Ising model on the trellis lattice, with J₁, J₂, J₂′, J₄, J₅ and J₇

The infinite trellis lattice has sites (0,0), (0,1), repeated with periods (2,0) and (1,2), with metric R² = x² + 3y². Each site has a spin σ = ±1, and H = Σ J σᵢσⱼ, counting each pair once, with couplings labelled by symmetry class.

class | R² | example | pairs per site
1 | 3 | (0,0) to (0,1) | 1/2
2 | 4 | (1,−1) to (0,0) | 1
2′ | 4 | (0,0) to (2,0) | 1
4 | 12 | (3,−1) to (0,0) | 1
5 | 13 | (0,0) to (1,2) | 2
7 | 19 | (0,0) to (4,1) | 1

Bound the ground-state energy per site, E₀, for (J₁, J₂, J₂′, J₄, J₅, J₇) = (−3, 3, 2, −1, 1, 1), (−20, 10, 4, 8, −4, −1), (4, 2, 2, 1, −1, −1), (3, −2, 2, −1, 1, −1) and (5, 2, 3, −3, 3, −1).

With spatial averages C = ⟨σᵢσⱼ⟩, the energy per site is E = (1/2)J₁C₁ + J₂C₂ + J₂′C₂′ + J₄C₄ + 2J₅C₅ + J₇C₇. An inequality that holds in every state of a small cluster can be averaged over all the cluster's symmetry images. That makes it a linear constraint on these moments in any configuration, periodic or not. Below, a, b, c, … are the values on a cluster's sites, in order, and brackets give the classes of their pairs. Each step adds a constraint that the last optimum violates, and minimizes E again. The steps were picked from a wider search, with the final certificate known.

For (−3, 3, 2, −1, 1, 1), E = −(3/2)C₁ + 3C₂ + 2C₂′ − C₄ + 2C₅ + C₇. Term by term, E ≥ −21/2 at the moments (C₁, C₂, C₂′, C₄, C₅, C₇) = (1, −1, −1, 1, −1, −1).
On the equilateral triangle a (1,−1), b (0,0), c (2,0) [ab, ac in class 2; bc in 2′], ⟨(a+b+c)²⟩ = 3 + 4C₂ + 2C₂′ ≥ 1, as the sum is odd, so L₁ = 1 + 2C₂ + C₂′ ≥ 0. It was −2 at the last optimum; now linear programming gives E ≥ −15/2 at (1, 0, −1, 1, −1, −1).
On the triangle a (1,−2), b (0,0), c (2,0) [bc in 2′; ab, ac in 5], (a+b+c)² ≥ 1 gives L₂ = 1 + C₂′ + 2C₅ ≥ 0. It was −2; now E ≥ −13/2 at (1, −1, 1, 1, −1, −1).
On (1,−1), (−2,0), (0,0) [ac in 2; bc in 2′; ab in 4], (a−b+c)² ≥ 1 gives L₃ = 1 + C₂ − C₂′ − C₄ ≥ 0. It was −2; now E ≥ −35/6 at (1, −1/3, −1/3, 1, −1/3, −1).
On (0,0), (4,1), (1,2) [bc in 4; ac in 5; ab in 7], (a+b−c)² ≥ 1 gives L₄ = 1 − C₄ − C₅ + C₇ ≥ 0. It was −2/3; now E ≥ −11/2 at (1, −1/2, 0, 1/2, −1/2, −1).
The certificate is E + 11/2 = (5/4)L₁ + (5/4)L₂ + (1/2)L₃ + (1/2)L₄ + (3/2)(1 − C₁) + (1/2)(1 + C₇), in which no term is negative. From above, a search of periodic cells suggests σ = −1 only where 2x − 3y ≡ 0, 1, 4, 13 mod 16 (8-site cell). Per cell 0 of 4, 6 of 8, 4 of 8, 2 of 8, 12 of 16 and 8 of 8 pairs are antiparallel, which matches the optimum, so E₀ = −11/2.
Relative to the ordering energy (a uniformly random configuration’s energy minus this one’s), 11/2, the gap went 91%, 36%, 18%, 6.1%, 0, and dropping one constraint reopens it to 36% (L₁), 36% (L₂), 18% (L₃) or 6.1% (L₄). For general couplings the multipliers are (3J₂ + 2J₂′ + J₄ − 2J₅)/8 on L₁, (2J₂′ + 6J₅ − J₂ − 3J₄)/8 on L₂, (J₂ − 2J₂′ − J₄ + 2J₅)/4 on L₃, (2J₂′ − J₂ − 3J₄ − 2J₅)/4 on L₄, −J₁/2 on (1 − C₁) and (J₂ − 2J₂′ + 3J₄ + 2J₅ + 4J₇)/4 on (1 + C₇). Varying J₇ alone, the proof holds for J₇ ≥ 1/2. Below 1/2 the structure is beaten by σ = +1 only where x ≡ 0 mod 3 (6-site cell), with moments (1, −1/3, −1/3, 1, −1/3, −1/3).

For (−20, 10, 4, 8, −4, −1), E = −10C₁ + 10C₂ + 4C₂′ + 8C₄ − 8C₅ − C₇. With L₁ to L₄, E ≥ −33 at (1, −1, 1, −1, 1, 1).
On (0,0), (0,1), (1,2) [ab in 1; bc in 2; ac in 5], (b+c−a)² ≥ 1 gives L₅ = 1 − C₁ + C₂ − C₅ ≥ 0. It was −2; now E ≥ −23 at (1, 0, −1, −1, 0, 1).
On the sites of L₃, (a+b+c)² ≥ 1 gives L₆ = 1 + C₂ + C₂′ + C₄ ≥ 0. It was −1; now E ≥ −21 at (1, 1, −1, −1, 1, 1).
On the sites of L₄, (b+c−a)² ≥ 1 gives L₇ = 1 + C₄ − C₅ − C₇ ≥ 0. It was −2; now E ≥ −19 at (1, 1, −1, −1, 1, −1).
On the sites of L₁, (b+c−a)² ≥ 1 gives L₈ = 1 − 2C₂ + C₂′ ≥ 0. It was −2; now E ≥ −55/3 at (1, 1/3, −1/3, −1, 1/3, −1/3).
The certificate is E + 55/3 = 7L₅ + (11/3)L₆ + L₇ + (1/3)L₈ + 3(1 − C₁) + (10/3)(1 + C₄). Take σ = −1 only where x ≡ 0, 1, 2 mod 6 (12-site cell). Per cell 0 of 6, 4 of 12, 8 of 12, 12 of 12, 8 of 24 and 8 of 12 pairs are antiparallel, which matches the optimum, so E₀ = −55/3.
Relative to the ordering energy, 55/3, the gap went 80%, 25%, 15%, 3.6%, 0, and dropping one constraint reopens it to 69% (L₅), 20% (L₆), 7.3% (L₇) or 3.6% (L₈). The simpler choice of σ = −1 only where x ≡ 0 mod 2 (4-site cell) has moments (1, −1, 1, −1, −1, 1), so the certificate's nonzero term is L₈ = 4, and it lies (1/3)·4 = 4/3 above the lower bound.

For (4, 2, 2, 1, −1, −1), E = 2C₁ + 2C₂ + 2C₂′ + C₄ − 2C₅ − C₇. With L₁ to L₈, E ≥ −6 at (−1, 0, −1, 0, 1, 0).
On the sites of L₂, (b+c−a)² ≥ 1 gives L₉ = 1 + C₂′ − 2C₅ ≥ 0. It was −2; now E ≥ −5 at (−1, 0, −1, 0, 0, 1).
On a (0,1), b (4,0), c (2,0), d (0,0) [da in 1; bc, cd in 2′; ab in 7], one of a = b, b ≠ c, c ≠ d, d ≠ a must fail. Their failure rates obey (1 − C₇)/2 + 2(1 + C₂′)/2 + (1 + C₁)/2 ≥ 1, or L₁₀ = 2 + C₁ + 2C₂′ − C₇ ≥ 0. It was −2; now E ≥ −14/3 at (−1, −1/3, −1/3, −1/3, 1/3, 1/3).
On a (0,0), b (2,0), c (−2,1), d (0,1), e (−1,2), f (1,2), g (1,3) [ad, fg in 1; ce, de, df in 2; ab, cd, ef in 2′; ac, bd, eg in a further class 3, with R² = 7; cf in 4; ae, af, bf, dg in 5; bc in 7; be, cg in a further class 8, with R² = 21; ag, bg in a further class 10, with R² = 28], ⟨(a−b+c+2d+e+2f+g)²⟩ = 13 + 8C₁ + 14C₂ + 6C₂′ + 4C₄ + 6C₅ − 2C₇ ≥ 1, so L₁₁ = 6 + 4C₁ + 7C₂ + 3C₂′ + 2C₄ + 3C₅ − C₇ ≥ 0. It was −4/3; now E ≥ −9/2 at (−1, −1/2, 0, 1/2, 1/2, 1).
The certificate is E + 9/2 = (9/16)L₁ + (3/4)L₇ + (13/16)L₉ + (1/8)L₁₀ + (1/8)L₁₁ + (11/8)(1 + C₁). Take σ = −1 only where 2x − y ≡ 0, 3, 7, 12 mod 16 (8-site cell). Per cell 4 of 4, 6 of 8, 4 of 8, 2 of 8, 4 of 16 and 0 of 8 pairs are antiparallel, which matches the optimum, so E₀ = −9/2.
Relative to the ordering energy, 9/2, the gap went 33%, 11%, 3.7%, 0, and dropping one constraint reopens it to 21% (L₇), 24% (L₉) or 3.7% (L₁₁). Dropping just L₁ or L₁₀ costs nothing. As C₄ = 1/2 − (35/16)L₁ − (1/4)L₇ + (17/16)L₉ − (3/8)L₁₀ + (5/8)L₁₁ − (17/8)(1 + C₁), any configuration within ε of E₀ has 1/2 − (35/9)ε ≤ C₄ ≤ 1/2 + 5ε.

For (3, −2, 2, −1, 1, −1), E = (3/2)C₁ − 2C₂ + 2C₂′ − C₄ + 2C₅ − C₇. With L₁ to L₁₁, E ≥ −11/2 at (−1, 1, 1, 1, −1, 1).
On the sites of L₄, (a−b+c)² ≥ 1 gives L₁₂ = 1 − C₄ + C₅ − C₇ ≥ 0. It was −2; now E ≥ −43/10 at (−1, 1/5, −3/5, 1, −1/5, −1/5).
On the sites of L₃, (b+c−a)² ≥ 1 gives L₁₃ = 1 − C₂ + C₂′ − C₄ ≥ 0. It was −4/5; now E ≥ −25/6 at (−1, 1/3, −1/3, 1/3, −1/3, 1/3).
On the sites of L₁₁, ⟨(b+e+2f+g−a−c−2d)²⟩ = 13 + 8C₁ − 14C₂ + 6C₂′ − 4C₄ − 6C₅ − 2C₇ ≥ 1, so L₁₄ = 6 + 4C₁ − 7C₂ + 3C₂′ − 2C₄ − 3C₅ − C₇ ≥ 0. It was −4/3; now E ≥ −4 at (−1, 1/2, 0, −1/2, −1/2, 1).
The certificate is E + 4 = (13/16)L₂ + (9/16)L₈ + (1/8)L₁₀ + (3/4)L₁₂ + (1/8)L₁₄ + (7/8)(1 + C₁). Take σ = −1 only where 2x − 3y ≡ 0, 1, 5, 12 mod 16 (8-site cell). Per cell 4 of 4, 2 of 8, 4 of 8, 6 of 8, 12 of 16 and 0 of 8 pairs are antiparallel, which matches the optimum, so E₀ = −4.
Relative to the ordering energy, 4, the gap went 38%, 7.5%, 4.2%, 0, and dropping one constraint reopens it to 25% (L₂), 1.1% (L₈), 21% (L₁₂) or 4.2% (L₁₄). Dropping just L₁₀ costs nothing. For general couplings the multipliers are (5J₂ + 10J₂′ − 17J₄ + 6J₅ + 20J₇)/16 on L₂, (35J₄ + 14J₅ − 15J₂ − 14J₂′ − 28J₇)/16 on L₈, (J₂ + 2J₂′ + 3J₄ − 2J₅ − 4J₇)/8 on L₁₀, (J₄ + 2J₅ − J₂ − 2J₂′ − 4J₇)/4 on L₁₂, (J₂ + 2J₂′ − 5J₄ − 2J₅ + 4J₇)/8 on L₁₄ and (4J₁ − 5J₂ − 10J₂′ + 17J₄ + 10J₅ − 12J₇)/8 on (1 + C₁). Varying J₂ alone, the proof holds for −3 ≤ J₂ ≤ −7/5. Below −3 the structure is beaten by σ = −1 only where x + y ≡ 0 mod 2 (4-site cell), with moments (−1, 1, 1, 1, −1, −1).

For (5, 2, 3, −3, 3, −1), E = (5/2)C₁ + 2C₂ + 3C₂′ − 3C₄ + 6C₅ − C₇. With L₁ to L₁₄, E ≥ −53/6 at (−1, −1/3, −1/3, 1, −1/3, −1/3).
On the sites of L₅, (a+b+c)² ≥ 1 gives L₁₅ = 1 + C₁ + C₂ + C₅ ≥ 0. It was −2/3; now E ≥ −43/6 at (−1/3, −1/3, −1/3, 1, −1/3, −1/3).
On a (0,0), b (2,0), c (0,1), d (2,1), e (−1,2), f (1,2), add these lines, whose means follow the arrows:
  ac + bd → 2C₁
  cf + df → 2C₂
  ab + cd → 2C₂′
  −2de → −2C₄
  2ae + af + bf → 4C₅
  bc − ad → 0, in class 3
Over 2⁶ states the least sum is −4, so L₁₆ = 2 + C₁ + C₂ + C₂′ − C₄ + 2C₅ ≥ 0. It was −2/3; now E ≥ −49/8 at (−7/8, 3/16, −3/8, 5/16, −5/16, 3/8).
On a (0,0), b (2,0), c (−2,1), d (0,1), e (2,1), f (−1,2), g (1,2), add:
  3be + ad → 4C₁
  dg + eg − 2cf → 0, in class 2
  3ab + 2fg + de → 6C₂′
  −2(cg + ef) → −4C₄
  3(ag + bg) + 2af → 8C₅
  −2bc → −2C₇
  ae + bd − 2ac → 0, in class 3
Over 2⁷ states the least sum is −8, so L₁₇ = 4 + 2C₁ + 3C₂′ − 2C₄ + 4C₅ − C₇ ≥ 0. It was −9/8; now E ≥ −35/6 at (−1/3, −1/3, −1/3, 1/3, −1/3, 1/3).
The certificate is E + 35/6 = (1/12)L₁ + (1/4)L₂ + (2/3)L₁₂ + (1/6)L₁₅ + (5/3)L₁₆ + (1/3)L₁₇. Take σ = −1 only where x − 2y ≡ 0, 1, 2 mod 6 (12-site cell). Per cell 4 of 6, 8 of 12, 8 of 12, 4 of 12, 16 of 24 and 4 of 12 pairs are antiparallel, which matches the optimum, so E₀ = −35/6.
Relative to the ordering energy, 35/6, the gap went 51%, 23%, 5.0%, 0, and dropping one constraint reopens it to 0.34% (L₁), 5.7% (L₂), 11% (L₁₂), 0.34% (L₁₅), 11% (L₁₆) or 5.0% (L₁₇). The simpler choice of σ = −1 only where x + y ≡ 0 mod 2 (4-site cell) has moments (−1, 1, 1, 1, −1, −1), so the certificate's nonzero term is L₁ = 4, and it lies (1/12)·4 = 1/3 above the lower bound.

The searches whose results were kept took 0.4 s.